The size of the ground state of a sum of two powers, from energies alone

In the continuum in three dimensions, H = −∇² + V(r) (ħ = 1, mass ½), with V(r) = r² + 15√r. Without its wavefunction, bound the ground state's kinetic energy ⟨T⟩, ⟨r²⟩, ⟨1/r⟩, the probability P of r < 0.8, and the polarizability α, defined by the second-order shift −½αF² under a potential Fz. Each gap is relative to the middle of its interval.

Bounds are rounded outwards (lower ones down, upper ones up), and the least transition energy Δ is rounded down. Gaps and other percentages come from the printed numbers.

Validated node counts give 16.665706 < E < 16.665707 for the ground state, and put the lowest p level above 21.470613. So every dipole transition costs at least Δ = 4.8049. The Thomas–Reiche–Kuhn sum Σ(Eₙ − E)|⟨n|z|0⟩|² = 1 then gives ⟨r²⟩ ≤ 3/Δ ≤ 0.62437 and ⟨T⟩ ≥ 3Δ/4 ≥ 3.6036 (Bertlmann–Martin).

For any f, the ground-state energy E(δ) of H + δf is concave in δ, with slope ⟨f⟩ at 0. So ⟨f⟩ lies between (E(δ) − E)/δ and (E − E(−δ))/δ, which need only lower bounds on E(±δ) and the upper bound on E. A numerical wavefunction was used to choose the size of δ, but any δ gives valid bounds.

For f = T, which changes the mass:
δ | E(δ) above | lower | E(−δ) above | upper | gap
0.1 | 17.0233 | 3.57 | 16.2809 | 3.85 | 7.5%
0.02 | 16.739254 | 3.677 | 16.591080 | 3.732 | 1.5%
0.004 | 16.680501 | 3.698 | 16.650868 | 3.710 | 0.32%

For f = r²:
δ | E(δ) above | lower | E(−δ) above | upper | gap
1 | 17.2496 | 0.583 | 16.0003 | 0.666 | 13%
0.2 | 16.78781 | 0.610 | 16.54044 | 0.627 | 2.7%
0.04 | 16.690370 | 0.6165 | 16.640916 | 0.6198 | 0.53%

For f = 1/r:
δ | E(δ) above | lower | E(−δ) above | upper | gap
0.2 | 17.02889 | 1.815 | 16.29449 | 1.857 | 2.3%
0.04 | 16.738977 | 1.8317 | 16.592114 | 1.8399 | 0.45%
0.008 | 16.680386 | 1.8348 | 16.651013 | 1.8368 | 0.11%

For P, f is 1 inside r = 0.8 and 0 outside:
δ | E(δ) above | lower | E(−δ) above | upper | gap
0.5 | 16.98090 | 0.630 | 16.34098 | 0.650 | 3.1%
0.1 | 16.729523 | 0.6381 | 16.601507 | 0.6420 | 0.61%
0.02 | 16.678500 | 0.63965 | 16.652897 | 0.64050 | 0.13%

From ⟨T⟩ ≤ 3.71, Heisenberg's inequality gives ⟨r²⟩ ≥ 2.25/⟨T⟩ ≥ 0.60646, and its Coulomb version gives ⟨1/r⟩ ≤ √⟨T⟩ ≤ 1.9262. The first is exact for a Gaussian and the second for an exponential. At the uncertified true values, ⟨T⟩ ≈ 3.7040, ⟨r²⟩ ≈ 0.61817 and ⟨1/r⟩ ≈ 1.8358, these two inequalities miss by 1.7% and 4.8%, while the sum rule misses ⟨r²⟩ by 1.0% and ⟨T⟩ by 2.7%.

Altogether 0.6165 ≤ ⟨r²⟩ ≤ 0.6198. Since α = 2Σ|⟨n|z|0⟩|²/(Eₙ − E), Cauchy–Schwarz with the sum rule gives α ≥ ⟨r²⟩²/4.5 ≥ 0.0844 (Kirkwood), and replacing each denominator by Δ gives α ≤ 2⟨r²⟩/(3Δ) ≤ 0.0860.

The same steps for other parameters, each with its own small δ:
- V = r² + 0.2√r has Δ = 2.0346 and 1.525 ≤ ⟨T⟩ ≤ 1.528, so 1.472 ≤ ⟨r²⟩ ≤ 1.475, which miss the uncertified 1.4744 by 0.16% and 0.041%. Concavity gives ⟨r²⟩ ≥ 1.472, so 0.481 ≤ α ≤ 0.484.
- V = r² + √r has Δ = 2.1751 and 1.631 ≤ ⟨T⟩ ≤ 1.635, so 1.376 ≤ ⟨r²⟩ ≤ 1.38, which miss the uncertified 1.3789 by 0.21% and 0.080%. Concavity gives ⟨r²⟩ ≥ 1.376, so 0.420 ≤ α ≤ 0.423.
- V = r² + 4√r has Δ = 2.7212 and 2.040 ≤ ⟨T⟩ ≤ 2.058, so 1.093 ≤ ⟨r²⟩ ≤ 1.103, which miss the uncertified 1.1000 by 0.64% and 0.27%. Concavity gives ⟨r²⟩ ≥ 1.098, so 0.267 ≤ α ≤ 0.271.